Quantum free energy of a fourfold warped Mexican hat at T = 1

With ħ and Boltzmann's constant 1, H = (p_x² + p_y²)/2 + V on the whole plane, and V = −2x² − 2y² + (x² + y²)² + (1/2)x²y². Bound F = −T ln Z, where Z = tr e^(−H/T).

Bounds are rounded outwards (lower ones down, upper ones up), and the gaps between them come from the printed numbers, unless stated otherwise.

Expanded, V = x⁴ + (5/2)x²y² + y⁴ − 2x² − 2y².

Take a Gaussian state centred at 0 with covariances [2/5, 0; 0, 2/5] in position and [4/3, 0; 0, 4/3] in momentum. By Wick, ⟨x⁴⟩ = 12/25, ⟨x²y²⟩ = 4/25, ⟨y⁴⟩ = 12/25, ⟨x²⟩ = 2/5 and ⟨y²⟩ = 2/5, so ⟨H⟩ = 4/3 + 12/25 + 2/5 + 12/25 − 4/5 − 4/5 = 82/75. The covariances' product has eigenvalues (n + ½)² = 8/15, 8/15, and those Bose occupations give the entropy S = Σ[(n + 1)ln(n + 1) − n ln n] ≈ 1.1863. Any state has ⟨H⟩ − TS ≥ F (Gibbs–Bogoliubov), so F ≤ −0.0929.

Oscillator states |n,m⟩ of frequencies 5/3 and 5/3 have ⟨H⟩ = (27/50)n² + (9/10)nm + (27/50)m² + (187/300)n + (187/300)m + 239/600, whose lowest values are 0.398, 1.562, 1.562, 3.625, 3.805, 3.805. By Peierls's inequality their Boltzmann factors sum to at most Z, so all those with n, m ≤ 17 together give F ≤ −0.1537.

From below, V = (4/5)x² + (4/5)y² − 49/25 + P with P = (x² + y² − 7/5)² + (1/2)(xy)² ≥ 0. Dropping P lowers every level, and leaves a harmonic well with floor −49/25 and ω² = 8/5, 8/5. The floor plus Σ T ln(2 sinh(ω/2T)), about −1.9600 + 0.3008 + 0.3008, gives F ≥ −1.3584.

Golden–Thompson, tr e^(A+B) ≤ tr e^A e^B, puts F above its classical value: Z ≤ (T/2π) ∫e^(−V/T). The first factor is 0.15915, and interval arithmetic puts the integral at most 12.723, so F ≥ −0.7056.

Jensen's inequality for paths about their centroid (Feynman–Hibbs) smears V with variance 1/(12T) = 1/12 into x⁴ + (5/2)x²y² + y⁴ − (31/24)x² − (31/24)y² − 79/288. The same formula then bounds Z from below, with an integral of at least 8.5657, so F ≤ −0.3098.

Another split, picked for its gap in a larger basis, is V = 6x² + 6y² − 16 + P with P = (x² + y² − 4)² + (1/2)(xy)². Now keep P, and let Π project on the harmonic well's states of few quanta. The levels of ΠHΠ bound F from above. Replacing P by the smaller PΠ(ΠPΠ)⁻¹ΠP (Bazley–Fox) bounds it from below, and changes only finitely many harmonic levels, so the rest sum exactly. Gaps are relative to the estimated mean energy above V's minimum, Δ ≈ 1.96.
quanta | states | F ≥ | F ≤ | gap/Δ | time
1 | 3 | −6.854 | 0.966 | 399% | <0.01 s
2 | 6 | −3.958 | 0.238 | 214% | <0.01 s
4 | 15 | −0.536 | −0.253 | 14% | <0.01 s
6 | 28 | −0.3468 | −0.3416 | 0.27% | <0.01 s
8 | 45 | −0.34518 | −0.34421 | 0.049% | 0.01 s
12 | 91 | −0.344996 | −0.344983 | 0.00066% | 0.04 s
16 | 153 | −0.3449930 | −0.3449927 | 1.5×10⁻⁵% | 0.08 s
With 28 states the first levels lie in [0.2351, 0.2358], [1.418, 1.424], [1.418, 1.424], [2.966, 2.970], [3.145, 3.150], [3.772, 3.778]. With the first split, 45 states would leave an unrounded gap of 1.8% of Δ. That split's harmonic bound beats the first row's lower bound.

These are the bounds on F over a range of temperatures, with each simple method's parameters chosen anew.
T | harmonic: F ≥ | classical: F ≥ | 153 states | Gaussian: F ≤ | Peierls: F ≤ | Hibbs: F ≤
2 | −3.479 | −2.361 | [−2.103, −2.102] | −1.694 | −1.838 | −2.092
1 | −1.359 | −0.706 | [−0.345, −0.344] | −0.092 | −0.153 | −0.309
1/2 | −0.708 | −0.337 | [0.146, 0.147] | 0.302 | 0.292 | 0.253
1/4 | −0.560 | −0.389 | [0.230, 0.231] | 0.357 | 0.355 | 0.523